47 particles with the Gaussian core exp(−4r²) in a periodic 2D cell

47 identical classical particles lie in a periodic cell of area 47, which is a 1 : 2 rectangle. They and their images interact by v(r) = exp(−4r²). Enclose e₀, the least value of the energy per particle e.

Bounds, including those on the frustration, are rounded outwards (lower ones down, upper ones up). Gaps come from the printed bounds.

The edges are 4.848, 9.695, and the wave exp(2πik·x) with indices (n₁ n₂) has k² = q/94, where q = 4n₁² + n₂². Take Ewald's split v = s + w with s = v and w = 0, as this Gaussian is narrow, and let a hat denote the Fourier transform. Then e = b + ½ Σ s(r) + ½ Σ m ŵ(k). The first sum is over a particle's partners and images, averaged over particles, and the second over k ≠ 0, with m = |Σ exp(2πik·x)|²/2209. The constant is b = [ŵ(0) − w(0)]/2 = 0. Both sums are nonnegative, so e₀ ≥ 0.

A Bravais lattice fits if its reciprocal basis has integer indices with determinant ±47. The best found are:
basis | q | first three r (partners) | ½ Σ s | e, at most
(1 10) (5 3) | 104, 109 | 1.052 (2), 1.077 (2), 1.096 (2) | 0.0298052 | 0.029806
(2 −9) (5 1) | 97, 101 | 1.016 (2), 1.037 (2), 1.203 (2) | 0.032801 | 0.03281
(3 7) (5 −4) | 85, 116 | 0.951 (2), 1.111 (2), 1.207 (2) | 0.03700 | 0.03700
(4 5) (3 −8) | 89, 100 | 0.973 (2), 1.031 (2), 1.357 (2) | 0.037645 | 0.03765
None of 304 numerical descents beats the first.

Following Delsarte and Yudin, move a function g(x) = Σ g_k cos(2πk·x)/47 from the first sum to the second. Both stay nonnegative if g lies below s summed over images and g_k ≥ −ŵ(k), and the bound rises by [g₀ − g(0)]/2. Linear programs find g, and Taylor bounds on boxes prove the inequality. Gaps are relative to the 0.0298 between b and the upper bound. The relaxed (dual) optimum can give an unused wave an impossible m ≤ −0.002, and the first with k² < 5.5 is named.
q up to | waves | lower bound | gap | violated | seconds
29 | 46 | 0.0034 | 89% | m(2 4) = −0.84 | 0.3
61 | 92 | 0.02260 | 24% | m(0 8) = −0.15 | 0.4
104 | 170 | 0.028992 | 2.7% | m(3 10) = −0.15 | 0.8
208 | 334 | 0.029446 | 1.2% | m(2 14) = −0.15 | 1.7
313 | 486 | 0.029763 | 0.14% | m(7 11) = −0.0047 | 4.3
468 | 738 | 0.029769 | 0.12% | m(3 21) = −0.040 | 11
So 0.029769 ≤ e₀ ≤ 0.029806.

Some waves of the best certificate, with m averaged over those related by symmetry (uncertified; 0 means zero within the solvers' tolerance):
indices | number | q | k | g_k | m, relaxed | m, trial
(0 1) | 2 | 1 | 0.103 | 0.265 | 0 | 0
(0 2) | 2 | 4 | 0.206 | 0.237 | 0 | 0
(1 0) | 2 | 4 | 0.206 | 0.237 | 0 | 0
(1 9) | 4 | 85 | 0.951 | 0.0021 | 0 | 0
(3 7) | 4 | 85 | 0.951 | 0.0018 | 0 | 0
(4 5) | 4 | 89 | 0.973 | 0.00098 | 0 | 0
(2 9) | 4 | 97 | 1.016 | 0.00025 | 0 | 0
(0 10) | 2 | 100 | 1.031 | 0.00012 | 0 | 0
(3 8) | 4 | 100 | 1.031 | 0 | 0.038 | 0
(4 6) | 4 | 100 | 1.031 | 0 | 0.012 | 0
(5 0) | 2 | 100 | 1.031 | 0 | 0.00077 | 0
(5 1) | 4 | 101 | 1.037 | 0 | 0.0096 | 0
(1 10) | 4 | 104 | 1.052 | 0 | 0.41 | 0.50
(5 2) | 4 | 104 | 1.052 | 0 | 0.050 | 0
(5 3) | 4 | 109 | 1.077 | 0 | 0.42 | 0.50
(4 7) | 4 | 113 | 1.096 | 0 | 0.45 | 0.50
(2 10) | 4 | 116 | 1.111 | 0 | 0.074 | 0
(5 4) | 4 | 116 | 1.111 | 0 | 0.0021 | 0
(3 9) | 4 | 117 | 1.116 | 0 | 0.018 | 0
(0 11) | 2 | 121 | 1.135 | 0 | 0.023 | 0

The infinite triangular crystal has e = 0.029597. This cell provably frustrates it, by between 0.00017 and 0.00021 per particle.